7 repelling beads joined by 9 springs

Classical beads a to g move in a plane. Each of the springs ab, ad, bc, be, cd, cg, de, ef, fg has the energy r²/2, and each of the 21 pairs of beads adds −ln r, r being their distance. Springs can cross. Enclose the lowest energy E₀.

Bounds are rounded outwards (lower ones down, upper ones up), the best c down, and energies in other dimensions up. Unless stated otherwise, gaps come from the printed bounds.

For any w > 0, −ln r ≥ m(w) − wr²/2 with m = (1 + ln w)/2, and equality at w = 1/r². Giving each pair a weight w leaves Σ m(w) plus a quadratic form in the positions, with the matrix Ω = L − L(w), where L is the springs' graph Laplacian and L(w) that of the weights. So Ω ⪰ 0 proves E₀ ≥ Σ m(w).

Equal weights. The degrees are 2, 3, 3, 3, 3, 2, 2, and det(λ − L) = λ(λ − 1)(λ − 2)(λ − 3)(λ − 4)(λ² − 8λ + 14). Its lowest nonzero root, 1, must cover the eigenvalue 7w of L(w), so w = 0.1428 (rounded down) and E₀ ≥ −9.94.

Paths. There are 9, 10, 2 pairs at graph distances D = 1, 2, 3. Try w = c/D². By Cauchy–Schwarz a pair's r² is at most D times the sum of r² along a shortest path, so it loads each spring there by c/D, shared equally among such paths. The loads, divided by c, are
cg ef: 1 + 3/2 + 1/3 = 2.8333
bc be cd de: 1 + (7/3)/2 + (1/2)/3 = 2.3333
ab ad: 1 + (4/3)/2 + 1/3 = 2
fg: 1 + 2/2 = 2
Loads up to 1 keep Ω ⪰ 0, so c ≈ 0.3529. The unrounded c gives m ≈ −0.0207, −0.7139, −1.1193 and E₀ ≥ −9.57. Testing Ω directly allows c = 0.4559, for −6.88.

Free weights. E is convex in the Gram matrix of the beads, so its minimum in 6 dimensions is easy to find, and its unrounded distances give the best w, here rounded down.
pairs | D | r | w | m | r in 2D
ab ad | 1 | 1.395 | 0.513 | 0.1663 | 1.38
bc be cd de | 1 | 1.507 | 0.44 | 0.0895 | 1.23–1.77
cg ef | 1 | 1.771 | 0.318 | −0.0729 | 1.77
fg | 1 | 1.324 | 0.57 | 0.2189 | 1.29
ac ae | 2 | 2.510 | 0.158 | −0.4226 | 2.59
bd | 2 | 1.202 | 0.692 | 0.3159 | 1.06
bf bg df dg | 2 | 3.014 | 0.11 | −0.6036 | 2.97–3.20
ce | 2 | 1.635 | 0.374 | 0.0083 | 1.53
cf eg | 2 | 2.303 | 0.188 | −0.3357 | 2.26
af ag | 3 | 4.190 | 0.0569 | −0.9332 | 4.29
Ω has the diagonal 0.544, 0.695, 1.082, 0.695, 1.082, 0.647, 0.647, and exact elimination finds only the positive pivots 0.544, 0.259, 0.360, 0.006, 0.008, 0.004. So E₀ ≥ −4.71. Weights of 14 digits (<0.01 s) give −4.70, and with the best of 150 descents in 2D,
−4.70 ≤ E₀ ≤ −4.52.

Relative to the spring energy, which the virial theorem fixes at 10.5, the gap is 52% with equal weights, 48% with paths, 22% with the best c and 1.7% with free weights. The relaxed optimum spans 3 dimensions (numerically), with Σx² = 14.2, 2.21, 0.722 along its principal axes. The trial has Σx² = 15.0, 2.57. Of the gap, from unrounded values, 3.5% is the quadratic form Ω, and the tangents lose 96.5%, led by the rows of bc (77.7%), bd (9.2%) and bf (4.4%). The best energies found in 1D (−2.57) and in 3D (−4.69) obey the same bound.